The second electron miniband of an InAs/InP superlattice with four layers in 25.5 nm

At zero in-plane momentum, an electron's envelope u(z) has H = −(d/dz) p (d/dz) + V, with p = (38.1/m) meV nm² for a relative mass m. These model layers repeat without end:

layer | material | d (nm) | V (meV) | m
1 | InP | 3 | 600 | 0.08
2 | InAs | 10 | 0 | 0.023
3 | InP | 2.5 | 600 | 0.08
4 | InAs | 10 | 0 | 0.023

Enclose miniband 2 for all Bloch vectors, in meV.

All bounds are rounded outwards (lower ones down, upper ones up). Widths, gaps and percentages come from the printed bounds.

A free (Neumann) cut lets u jump, so it can only lower the levels. A hard (Dirichlet) one forces u = 0, and can only raise them. Neither leaves any dependence on the Bloch vector. Cutting all four interfaces leaves boxes with levels V + p(jπ/d)², from j = 0 if free and j = 1 if hard. Here p ≈ 476.3, 1657, 476.3, 1657 and pπ²/d² ≈ 522.3, 163.5, 752.1, 163.5. Rounded outwards, the free levels start 0, 0, 163 and the hard ones 164, 164, 654.

Cutting through the middles of layers 1 and 3 leaves two wells.

between layers | lowest free levels ≥ | lowest hard levels ≤
1 and 3 | 60.9, 270.2 | 70.0, 308.0
3 and 1 | 60.9, 270.2 | 70.0, 308.0

Sorted, these put miniband 2 in [60.9, 70.0] and miniband 3 above 270.2, which proves a gap between them.

Each level is certified by a count. A layer's solution with end values u and w gives ⟨H − E⟩ = a(u² + w²) − 2buw, where q = √(|E − V|/p), a = pq cot qd and b = pq/sin qd (hyperbolic if E < V). Adding these forms gives an exact Schur complement, a cyclic matrix in which neighbouring interfaces couple by −b (the last by +b if u is antiperiodic). So the levels below E number Σ ⌊qd/π⌋, over layers with E > V, plus that matrix's negative pivots (Wittrick–Williams).

By Floquet theory the bottom of miniband 2 is the second antiperiodic level. At E = 66.3, with p and q unrounded in the later columns:

layer | E − V | q | qd | a | b
1 | −533.7 | 1.0586 | 3.176 | 505.92 | 42.18
2 | 66.3 | 0.2001 | 2.001 | −151.91 | 364.56
3 | −533.7 | 1.0586 | 2.646 | 509.25 | 71.85
4 | 66.3 | 0.2001 | 2.001 | −151.91 | 364.56

From the interface before layer 1, the diagonal is 354.01, 354.01, 357.34, 357.34 and the corner entry 364.56. These rounded entries have pivots 354, 349, −23.5, 6.3, of the same signs as the exact ones, so the count is 0 + 1 = 1 and the bottom is above 66.3.

The top of miniband 2 is the second periodic level. At E = 70:

layer | E − V | q | qd | a | b
1 | −530 | 1.0549 | 3.165 | 504.20 | 42.50
2 | 70 | 0.2056 | 2.056 | −179.39 | 384.89
3 | −530 | 1.0549 | 2.637 | 507.58 | 72.27
4 | 70 | 0.2056 | 2.056 | −179.39 | 384.89

From the interface before layer 1, the diagonal is 324.81, 324.81, 328.19, 328.19 and the corner entry −384.89. These rounded entries have pivots 325, 319, −136, −5.6, of the same signs as the exact ones, so the count is 0 + 2 = 2 and the top is below 70.

Bisecting on the same count gives the levels for each choice of cut:

cut at | bottom ≥ | top ≤ | excess over the last row's width | time
every interface | 0 | 164 | 4559% | –
every barrier | 60.9 | 70.0 | 159% | 0.1 s
middle of layer 1 only | 66.39 | 69.91 | none to these digits | 27 ms on average
middle of layer 2 only | 65 | 270 | 5724% | –
middle of layer 3 only | 64.09 | 69.91 | 65% | –
middle of layer 4 only | 65 | 270 | 5724% | –
no cut | 66.39 | 69.91 | – | 21 ms

With no cut, the bottom is also at most 66.40 and the top at least 69.90, so the width lies in [3.50, 3.52]. Miniband 1 ends in [64.09, 64.10], so the gap below lies in [2.29, 2.31]. Miniband 3 starts in [270.21, 270.22], so the gap above lies in [200.30, 200.32].